Onsager's lower bound for Mo³²⁺

Mo³²⁺ (neon-like molybdenum) has 10 electrons and a fixed nucleus, with H = Σᵢ(−½∇ᵢ² − 42/rᵢ) + W (continuum, nonrelativistic, atomic units), where W sums 1/rᵢⱼ over 45 pairs. Bound its lowest energy E by replacing W with a one-electron potential.

Bounds are rounded outwards (lower ones down, upper ones up). Gaps and percentages come from the printed numbers.

The Hartree–Fock determinant 1s² 2s² 2p⁶ ¹S gives E ≤ −3175.2. Its repulsion, 337.0, is a spherical Hartree energy of 405.2 less X = 68.2 for exchange and self-interaction. Dropping W leaves hydrogenic shells with 2 and 8 electrons, so E ≥ −42²(2/2 + 8/8) = −3528.0.

Smear each electron into a unit cloud ∝ exp(−|x − xᵢ|²/s²). By Newton's theorem two clouds repel by at most 1/rᵢⱼ, and the 10 clouds minus any screening charge σ have positive Coulomb energy, a square that we drop. If σ is a sum of Gaussians with charges q and radii a,

W ≥ Σᵢu(rᵢ) − D,  u(r) = Σq erf(r/√(a² + s²))/r − 1/(√(2π)s),  D = ΣΣqq′/√(π(a² + a′²)).

The electrons are now independent, so E is at least the sum of the 10 lowest levels of −½∇² − 42/r + u, less D. One Gaussian, with q = 9.76, a = 0.11 and s = 0.051, makes u = 9.76 erf(r/√0.014701)/r − 1/(0.051√(2π)) and D = 9.76²/(0.11√(2π)) ≤ 345.48. Sturm counts bound the levels from below, per electron: 1s² −802.25, 2s² −166.93, 2p⁶ −160.88, so E ≥ −2903.64 − 345.48 ≥ −3249.2.

Mean radii run from 0.036 to 0.16, so let each electron take, at each r, the allowed s that makes u largest. Each row refits the parameters (the first four rows start from the later ones), and its gap is measured from −3175.2.

Gaussians in σ | total charge | allowed widths | E ≥ | gap | gap/X | seconds
1 | 9.76 | 0.051 | −3249.2 | 74.0 | 1.09 | 0.7
3 | 10 | 0.05 | −3247.6 | 72.4 | 1.06 | 0.4
3 | 9.99 | 0.035, 0.068 | −3238.0 | 62.8 | 0.921 | 0.7
3 | 10.02 | 0.031, 0.051, 0.083 | −3235.3 | 60.1 | 0.881 | 0.5
1 | 9.28 | all | −3238.7 | 63.5 | 0.931 | 0.3
2 | 9.81 | all | −3232.7 | 57.5 | 0.843 | 0.5
3 | 10 | all | −3232.5 | 57.3 | 0.840 | 2

Of the first row's gap, more Gaussians alone remove 2.2%, free widths alone 14%, and both 23%.

With the single width 0.05, (q, a) = (1.19, 0.053), (4.25, 0.1), (4.56, 0.15) gives D ≤ 348.24 and, per electron, the lower bounds 1s² −800.23, 2s² −166.96, 2p⁶ −160.83, so E ≥ −2899.36 − 348.24 ≥ −3247.6.

The last row's (q, a) = (1.55, 0.035), (4.17, 0.093), (4.28, 0.17) gives D ≤ 365.43 (the unrounded sum of self-energies near 27.4, 74.6, 43.0 and cross terms near 73.4, 43.1, 104). At a few radii, with one term for each Gaussian and the smeared electron's self-energy last, adding the terms as rounded:

r | best s | u(r) | screened charge 42 − ru
0.02 | 0.026 | 37 + 48 + 28 − 15 = 98 | 40.0
0.05 | 0.034 | 26.4 + 43.8 + 27.1 − 11.7 = 85.6 | 37.7
0.1 | 0.052 | 15.1 + 34.0 + 24.6 − 7.7 = 66.0 | 35.4
0.2 | 0.095 | 7.7 + 20.2 + 18.3 − 4.2 = 42.0 | 33.6

Its lowest levels, beside those of the bare nucleus:

subshell | electrons | −42²/2n² | level ≥ | running sum
1s | 2 | −882 | −790.59 | −1581.18
2s | 2 | −221 | −165.29 | −1911.76
2p | 6 | −221 | −159.21 | −2867.02

So E ≥ −2867.02 − 365.43 ≥ −3232.5, and the gap of 57.3 is 1.8% of the upper bound's size and 17% of the repulsion. Deleting each Gaussian in turn, without refitting, costs 24, 74 and 43.

Evaluating each step in the determinant splits the gap (uncertified):

source | first row | last row
smearing | 39.08 | 27.26
square: clouds about their mean | 32.65 | 29.48
square: that mean minus σ | 1.44 | 0.04
the rest: orbital relaxation, mesh and rounding | 0.83 | 0.52

The hole energy, u minus the potential of σ, stands in for exchange. Per electron:

orbital | ⟨r⟩ | s there | exchange | hole energy | ratio
1s | 0.036 | 0.030 | −14.2 | −21.3 | 1.5
2s | 0.16 | 0.076 | −5.06 | −8.88 | 1.8
2p | 0.13 | 0.064 | −4.95 | −10.1 | 2.0

Summed over the determinant's electrons, hole energies overshoot exchange by 14 and 39 in shells n = 1 and 2. The gap is 37% of the 2p orbital's binding energy, 156.